Two strictly correlated dipoles in an exponential dot with a dome-shaped core

In the continuous plane, two dipoles have a density ρ that is the sum of a part ∝ (1 − r²/4) for r < 2, holding 0.8, and a part ∝ exp(−r), holding 1.2. Pairs at distance d repel with w = 1/d³. V is the least mean repulsion of any plan, a joint distribution of the two positions with density ρ.

Bounds on the repulsion are rounded outwards (lower ones down, upper ones up). Gaps come from the printed numbers.

The distance is at most r₁ + r₂, with equality on opposite sides of the centre. Its mean is therefore at most ∫rρ = 0.8·(16/15) + 1.2·2 = 244/75, and as w is falling and convex, V ≥ w(∫rρ) ≥ 0.0290. Convexity also makes it best to match small radii with large ones, since swapping partners brings two distances closer together whenever one pair has both larger radii. With N(r) the mean number within r, the optimal plan has N(r₁) = t and N(r₂) = 2 − t, for t uniform in (0, 1). The two radii meet at r = 1.32.

To bound its energy, cut t into K equal slices. Since w is convex, a pair's mean repulsion in a slice is at least w at its mean distance (Jensen), and at most the chord of w there, drawn across all distances that the positions' ranges allow (w at the least, if they are unbounded). For K = 5, with the chords from unrounded radii:
t | inner radius | outer radius | mean distance | repulsion ≥ | ≤
0 to 0.2 | 0 to 0.493 | 3.24 to ∞ | 0.320 + 4.47 | 0.0090 | 0.0296
0.2 to 0.4 | 0.493 to 0.732 | 2.29 to 3.24 | 0.6170 + 2.715 | 0.0270 | 0.0324
0.4 to 0.6 | 0.732 to 0.935 | 1.78 to 2.29 | 0.835 + 1.99 | 0.0443 | 0.0485
0.6 to 0.8 | 0.935 to 1.13 | 1.52 to 1.78 | 1.031 + 1.644 | 0.0522 | 0.0545
0.8 to 1 | 1.13 to 1.32 | 1.32 to 1.52 | 1.222 + 1.420 | 0.0542 | 0.0562

Averaging over the slices, with the last upper bound standing for V in gap/V:
K | V ≥ | V ≤ | gap/V | time
1 | 0.0290 | 0.4363 | 1073% | <0.01 s
2 | 0.0349 | 0.0995 | 170% | 0.01 s
5 | 0.03734 | 0.04424 | 18% | <0.01 s
20 | 0.03791 | 0.03835 | 1.2% | 0.03 s
100 | 0.0379581 | 0.0379814 | 0.061% | 0.1 s
500 | 0.03796101 | 0.03796254 | 0.0040% | 0.5 s

The dual certificate is the Kantorovich potential u, with u′(r) = w′(r + f), where f is the partner's radius, and u(∞) = 0. Then u(r₁) + u(r₂) − w(d) is greatest on the plan, where it equals 0.1372, so V = ∫ρu − 0.1372. Uncertified values:
r | N(r) | f | w(r + f) | u(r) | u(f)
0.1 | 0.010 | 6.89 | 0.0029 | 0.1372 | 0.0030
0.23 | 0.048 | 5.01 | 0.0070 | 0.1368 | 0.0074
0.42 | 0.149 | 3.61 | 0.0153 | 0.1355 | 0.0170
0.62 | 0.301 | 2.69 | 0.0276 | 0.1319 | 0.0329
0.78 | 0.446 | 2.132 | 0.0405 | 0.1267 | 0.0510
0.94 | 0.605 | 1.76815 | 0.0503 | 0.1187 | 0.0689
1.1 | 0.772 | 1.556 | 0.0534 | 0.1093 | 0.0813
1.2 | 0.877 | 1.442 | 0.0542 | 0.1032 | 0.0882
1.4 | 1.082 | 1.239 | 0.0544 | 0.0908 | 0.1008
1.6 | 1.266 | 1.064 | 0.0529 | 0.0786 | 0.1115
2.3 | 1.603 | 0.728 | 0.0360 | 0.0446 | 0.1287
3.6 | 1.849 | 0.422 | 0.0154 | 0.0172 | 0.1354